Consistent marginals for a spin-½ chain with XX, XZ, ZX and ZZ terms

Each site n ∈ ℤ has a spin ½, with Pauli matrices Xₙ, Yₙ, Zₙ, and

H = Σₙ [−XₙXₙ₊₁ + 2 XₙZₙ₊₁ − 2 ZₙXₙ₊₁ + 0.25 ZₙZₙ₊₁].

Bound the ground-state energy per site, e, by requiring a cluster's density matrix to look translation invariant.

Gaps and percentages come from the printed, rounded numbers, unless stated otherwise.

On sites 1…4, sharing each term equally among its copies gives

K = −(1/3) (X₁X₂ + X₂X₃ + X₃X₄) + (2/3) (X₁Z₂ + X₂Z₃ + X₃Z₄) − (2/3) (Z₁X₂ + Z₂X₃ + Z₃X₄) + (1/12) (Z₁Z₂ + Z₂Z₃ + Z₃Z₄),

whose translates add up to H. The lowest of the 16 levels of K is −3.0335. So e ≥ −3.034 (bounds are verified and rounded outwards). Averaged over translations, the true state has the same reduced density matrix (marginal) on sites 1, 2, 3 and on 2, 3, 4, and minimizing ⟨K⟩ under that condition raises the bound to −2.878. To see what matters, each row below requires one more operator to have the same mean on all its copies in the cluster. Each was picked for its gain and simplicity, from up to 13 tried at that step.

operator | copies' means in the previous optimal density matrix | e ≥ | part of the full gain so far | lost if only this row is dropped (from unrounded values)
YₙYₙ₊₁ | −0.80, −0.20, −0.80 | −2.890 | 92% | 44%
XₙZₙ₊₁ | −0.715, −0.694, −0.672 | −2.881 | 98% | 4%
XₙXₙ₊₁ | 0.18, 0.10, 0.12 | −2.878 | 100% | 2%

The multipliers of these conditions add terms that cancel between translates. Rounded, they give the certificate

K′ = −0.2 X₁X₂ − 0.4 X₂X₃ − 0.4 X₃X₄ + 0.2 X₁Z₂ + 0.7 X₂Z₃ + 1.1 X₃Z₄ − 0.7 Z₁X₂ − 0.6 Z₂X₃ − 0.7 Z₃X₄ + 0.1 Z₁Z₂ + 0.05 Z₂Z₃ + 0.1 Z₃Z₄ − 0.1 Y₁Y₂ + 0.5 Y₂Y₃ − 0.4 Y₃Y₄.

The lowest of the 16 levels of K′ is −2.8841. So e ≥ −2.885. The last row's −2.878 uses the multipliers before rounding, in a separate certificate.

On sites 1…5, equal shares give −2.7842, and equal marginals on 1…4 and on 2…5 give −2.7132.

operator | copies' means in the previous optimal density matrix | e ≥ | part of the full gain so far | lost if only this row is dropped (from unrounded values)
YₙYₙ₊₁ | −0.62, −0.33, −0.33, −0.62 | −2.7366 | 67% | under 0.1%
ZₙZₙ₊₂ | −0.49, −0.29, −0.49 | −2.7263 | 82% | 0.3%
XₙZₙ₊₁ | −0.661, −0.633, −0.660, −0.664 | −2.7231 | 86% | 4%
XₙXₙ₊₁ | 0.20, 0.08, 0.10, 0.18 | −2.7168 | 95% | 11%
ZₙXₙ₊₁ | 0.660, 0.656, 0.643, 0.672 | −2.7143 | 98% | 4%

Rounded, the multipliers of these conditions give

K″ = −0.16 X₁X₂ − 0.34 X₂X₃ − 0.34 X₃X₄ − 0.16 X₄X₅ + 0.4 X₁Z₂ + 0.74 X₂Z₃ + 0.52 X₃Z₄ + 0.34 X₄Z₅ − 0.34 Z₁X₂ − 0.52 Z₂X₃ − 0.74 Z₃X₄ − 0.4 Z₄X₅ + 0.06 Z₁Z₂ + 0.065 Z₂Z₃ + 0.065 Z₃Z₄ + 0.06 Z₄Z₅ − 0.02 Y₁Y₂ + 0.02 Y₂Y₃ + 0.02 Y₃Y₄ − 0.02 Y₄Y₅ − 0.08 Z₁Z₃ + 0.16 Z₂Z₄ − 0.08 Z₃Z₅.

The lowest of the 32 levels of K″ is −2.71422. So e ≥ −2.7143. The full −2.7132 uses all the conditions, in a separate certificate.

Matrix-product states of bond dimension χ give e ≤ −2.49999 (χ = 2), −2.571 (χ = 4), −2.589 (χ = 8) and −2.592 (χ = 16 to 32). The best product state found has −2.036, so the correlation energy is about 0.556. The table's three lower bounds impose no condition, equal means for the terms of H, and equal marginals. The gap from the third to −2.592 is given relative to the correlation energy.

cluster | states | no condition | terms of H | marginals | gap | time
1, 2 | 4 | −4.070 | −4.070 | −4.070 | 266% | 0.2 s
1, 2, 3 | 8 | −2.883 | −2.878 | −2.878 | 51% | 0.01 s
1…4 | 16 | −3.034 | −2.878 | −2.878 | 51% | 0.01 s
1…5 | 32 | −2.7842 | −2.7132 | −2.7132 | 22% | 0.02 s
1…6 | 64 | −2.845 | −2.7132 | −2.7132 | 22% | 0.08 s
1…7 | 128 | −2.736 | −2.659 | −2.659 | 12% | 2 s

Hence −2.659 ≤ e ≤ −2.592. The lower bound comes from the marginals on sites 1…7, by a separate certificate that is not printed. On sites 1…7, operators outside H add nothing to the digits of −2.659.

uncertified mean | optimum on 4 spins | on 7 | trial state
XₙXₙ₊₁ | 0.130 | 0.120 | 0.124
XₙZₙ₊₁ | −0.695 | −0.642 | −0.625
ZₙXₙ₊₁ | 0.695 | 0.642 | 0.625
ZₙZₙ₊₁ | 0.130 | 0.120 | 0.119
YₙYₙ₊₁ | −0.500 | −0.427 | −0.405

The optimum has entropy under 0.01 bits on sites 1…4 but 1.00 on 1, 2, 3, a drop that no translation-invariant state can have. On 1…7 the drop is 0.33 bits.

With coefficient g on O = ZₙZₙ₊₁, equal marginals within sites 1…6 and freshly optimized trial states with χ ≤ 16 give:

g | e ≥ | e ≤ | product state | gap | ⟨O⟩ at the optimum | in the trial state
0.125 | −2.730 | −2.607 | −2.049 | 22% | 0.142 | 0.136
0.25 | −2.7132 | −2.592 | −2.036 | 22% | 0.123 | 0.119
0.375 | −2.700 | −2.578 | −2.025 | 22% | 0.103 | 0.100
0.5 | −2.688 | −2.566 | −2.017 | 22% | 0.083 | 0.081
0.75 | −2.672 | −2.551 | −2.004 | 22% | 0.042 | 0.042